Delsarte–Yudin bounds for 21 particles on the sphere S³ with the double-Gaussian potential exp(−r²) − 0.5 exp(−3r²)

N = 21 classical particles lie on the unit sphere in ℝ⁴, and r is the chord between two. The energy E sums exp(−r²) − 0.5 exp(−3r²) over all 210 pairs, and E₀ is its minimum. Particles may coincide.

Bounds are rounded outwards (lower ones down, upper ones up). Gaps and the slack on the trial come from the printed bounds.

Write exp(−r²) − 0.5 exp(−3r²) as f(t), with t = x·y = 1 − r²/2. The zonal polynomials of S³ are P₁ = t, P₂ = (4t² − 1)/3, P₃ = 2t³ − t, P₄ = (16t⁴ − 12t² + 1)/5, P₅ = (16t⁵ − 16t³ + 3t)/3, … By the addition theorem, each structure factor S_k = 1 + (2/21) Σ_pairs P_k(t) is a sum of squares. For h = Σ c_k P_k,
E = 220.5 c₀ − 10.5 h(1) + Σ_pairs (f − h) + 10.5 Σ_(k≥1) c_k S_k,
so E₀ ≥ 220.5 c₀ − 10.5 h(1) if h ≤ f and c₁, c₂, … ≥ 0. Numerically f = 0.190 + 0.296 P₁ + 0.147 P₂ − 0.000122 P₃ − 0.0491 P₄ − 0.0421 P₅ − 0.0240 P₆ + … The negative P₃ term rules out h = f.

Linear programs find h, and interval arithmetic proves h ≤ f. The dual optimum (uncertified) gives a particle w partners at each contact point t, and its first negative S_k shows the least degree worth trying next.
degree | t (w) with w ≥ 0.01 | f(t) | lower bound | next S_k ≤ −0.002 (k ≤ 20) | seconds
1 | −0.05 (20) | 0.122 | 25.52 | S₂ = −5.6 | 0.06
2 | −1 (1.6), −0.112 (15.9), 1 (2.4) | 0.018, 0.108, 0.5 | 31.019 | – | 0.06

The best of 300 descents puts the particles on 8 sites, to within r = 0.02: 5 sites holding 3 and 3 sites holding 2. Pairs of sites lie at t = −0.992 (×3), −0.982 (×1), −0.084 (×3), −0.050 (×6), −0.001 (×6), 0.060 (×6), 0.095 (×3). Its S_k start 0.0072, 0.042, 0.45, 8.1, 0.31, 2.8. Its verified energy gives 31.019 ≤ E₀ ≤ 31.316. Random positions average 39.885, so the correlation energy (the amount that the upper bound saves) is 8.569. Relative to the correlation energy, the gap is 68% at degree 1 and 3.5% at 2.

A short certificate is exactly
h = 0.16441 + 0.2408 P₁ + 0.0947 P₂,
with h ≤ f proved on 9 subintervals. It has h(1) = 0.49991 against f(1) = 0.5, so E₀ ≥ 31.003. Its slack on the trial is 0.313. From unrounded values, the S_k supply 19.1% of that, including S₁ (5.8%) and S₂ (13.3%). The table shares out the rest, assigning the trial's pairs to the nearest local minimum of f − h.
t | P₁, P₂ | f | h | pairs | share of slack
−1 | −1, 1 | 0.01831 | 0.01831 | 27 | 4.7%
−0.112 | −0.112, −0.317 | 0.10754 | 0.10746 | 165 | 75.7%
1 | 1, 1 | 0.50000 | 0.49991 | 18 | 0.5%

The same h gives E₀ ≥ 0.082205N² − 0.249955N for every N.
N | lower | trial's sites × occupancy | upper
19 | 24.926 | 3×3 + 5×2 | 25.220
20 | 27.882 | 4×3 + 4×2 | 28.161
21 | 31.003 | 5×3 + 3×2 | 31.316
22 | 34.288 | 6×3 + 2×2 | 34.613
23 | 37.737 | 7×3 + 1×2 | 38.049

Must particles come close? If all pairs have r ≥ r₀, h ≤ f is only needed there, and degree 20 gives E ≥ 31.066 for r₀ = 0.05, E ≥ 31.204 for r₀ = 0.1 and E ≥ 31.684 for r₀ = 0.2. The last exceeds the upper bound, so every ground state has a pair with r < 0.2.